TM gap above band 3 of a hexagonal photonic crystal of round rods, with plane group p3

Light in the plane of an infinite crystal obeys −∇²E = (2πν)² εE, for the field perpendicular to the plane, where ν is 1 over the vacuum wavelength. The cell is spanned by two unit vectors 120° apart. With centres in fractional coordinates, ε = 4 in discs of radius 0.15 centred at (0.1, 3/4), (1/4, 0.35) and (0.65, 0.9); and ε = 1 elsewhere. Bound max ν₃(k) and min ν₄(k) over the Brillouin zone.

Bounds, including that on |k|, are rounded outwards (lower ones down, upper ones up). So are the percentages that bound gap/midgap, which come from the printed bounds on ν.

Wave vectors are listed in the reciprocal basis, so exp(2πi G·r) is periodic for integers G = (h, j), and |G|² = (4/3)[h² + hj + j²]. The discs fill f = 3×π×0.15²/(√3/2) ≈ 0.2449 of the cell. So ε has mean 1.735 and Fourier coefficients 3 × f F S, where F = 2J₁(x)/x at x = 2π|G| × radius, and S is the mean of exp(−2πi G·r) over the centres. These are the first few, with each entry calculated from unrounded values:

G | G² | x | F | S | coefficient
(1, 0) | 4/3 | 1.09 | 0.859 | 0.074 − 0.260i | 0.047 − 0.164i
(1, 1) | 4 | 1.88 | 0.617 | −0.391 + 0.569i | −0.177 + 0.258i
(2, 0) | 16/3 | 2.18 | 0.514 | −0.333 − 0.634i | −0.126 − 0.239i
(1, 2) | 28/3 | 2.88 | 0.266 | −0.270 + 0.196i | −0.053 + 0.038i
(2, 1) | 28/3 | 2.88 | 0.266 | 0.616 + 0.056i | 0.120 + 0.011i
(3, 0) | 12 | 3.26 | 0.144 | 0.214 + 0.119i | 0.023 + 0.013i
(2, 2) | 16 | 3.77 | 0.013 | 0.270 − 0.196i | 0.003 − 0.002i

Write [g] for a function's matrix in the kept plane waves. Ritz's method, with [ε], gives upper bounds. By Cauchy–Schwarz, multiplication by a positive g is at least the operator that is [1/g]⁻¹ on those waves and 0 on the rest. Apply that to g = c − ε, with a constant c > 4. The omitted waves then decouple and see ε = c. So replacing [ε] by c − [1/g]⁻¹ gives lower bounds, so long as each omitted wave has |k + G|² ≥ cν².

Symmetry and time reversal leave 1/6 of the zone, a triangle with corners Γ = (0, 0), K′ = (2/3, −1/3) and K = (1/3, 1/3). There |k| ≤ 0.6667, so c = (least omitted |G| − 0.6667)²/0.99², rounded down, serves up to ν = 0.99. Where a coarse search puts the edges:

waves | next G² | c | ν₃ at Γ | ν₄ at M = (1/2, 0) | time
13 | 16/3 | 2.75 | ≤ 0.712, no lower bound | ≤ 0.856, no lower bound | 4 ms
43 | 52/3 | 12.4 | [0.6923, 0.6989] | [0.8316, 0.8405] | 13 ms
121 | 48 | 40 | [0.6974, 0.6985] | [0.8376, 0.8392] | 85 ms
349 | 388/3 | 116 | [0.69815, 0.69838] | [0.83858, 0.83884] | 1.1 s

With 349 waves, the symmetry points and corners have:

k | vacuum ν² | ν₃ | ν₄
Γ | 0, 4/3 (×6) | [0.698, 0.699] | [0.929, 0.931]
M = (1/2, 0) | 1/3 (×2), 1 (×2) | [0.658, 0.659] | [0.838, 0.839]
K′ | 4/9 (×3), 16/9 (×3) | [0.537, 0.538] | [0.908, 0.910]

The quadratic form is convex in k. So on a triangle, the top Ritz value in the centre's three lowest states is greatest at a corner, and bounds ν₃ from above. Five triangles give ν₃ ≤ 0.7413:

corners | its ν there
Γ, (1/3, −1/6), (1/6, 1/6) | 0.7413, 0.6908, 0.6908
(1/6, 1/6), (1/3, −1/6), (1/3, 1/12) | 0.6710, 0.7086, 0.6583
(1/6, 1/6), (1/3, 1/12), K | 0.6546, 0.6605, 0.5460
(1/3, −1/6), (1/2, 0), K | 0.7393, 0.6668, 0.6124
(1/3, −1/6), K′, (1/2, 0) | 0.6574, 0.5474, 0.6971

For ν₄, take the lower-bound form, replace it by its tangent in k at the centre, and add a large penalty, of rank three, on its own three lowest states there. The least eigenvalue is then at most ν₄², and concave in k, so it's least at a corner. Five triangles give ν₄ ≥ 0.7951:

corners | its ν there
Γ, (1/3, −1/6), (1/6, 1/6) | 0.8977, 0.8481, 0.8485
(1/6, 1/6), (1/3, −1/6), (1/3, 1/12) | 0.8679, 0.8376, 0.8477
(1/6, 1/6), (1/3, 1/12), K | 0.8770, 0.8473, 0.8905
(1/3, −1/6), (1/2, 0), K | 0.7967, 0.8274, 0.8410
(1/3, −1/6), K′, (1/2, 0) | 0.8701, 0.8907, 0.7951

Now bisect the worst cell repeatedly, each half keeping its parent's bound if that is better.

triangles | max ν₃ ≤ | min ν₄ ≥ | gap/midgap ≥ | time
1 + 1 | 0.8043 | 0.7599 | not proved | 0.4 s
5 + 5 | 0.7413 | 0.7951 | 7.0% | 2.5 s
20 + 20 | 0.6991 | 0.8331 | 17.4% | 10 s
80 + 80 | 0.6984 | 0.8385 | 18.2% | 38 s

So 0.6984 < ν < 0.8385 has no TM mode. Conversely ν₃ ≥ 0.69815 at Γ and ν₄ ≤ 0.83884 at M = (1/2, 0), which encloses both edges and limits the ratio to 18.4%. Before rounding, the cutoff's uncertainty in those two levels makes up nearly all of the enclosures' combined width. Those two Ritz states hold 88% and 39% of their electric energy where ε = 4.

TE modes fill this gap: band 3 runs from below 0.583 at K′ to above 0.953 at Γ.

With 151 waves and other sizes:

radius | max ν₃ | min ν₄
0.12 | [0.761, 0.764] | [0.894, 0.896]
0.14 | [0.716, 0.718] | [0.858, 0.860]
0.16 | [0.680, 0.682] | [0.815, 0.817]
0.18 | [0.652, 0.654] | [0.767, 0.770]

Raising ε anywhere lowers every frequency, so 0.764 < ν < 0.767 stays free of TM modes even if each radius errs independently by up to 0.03.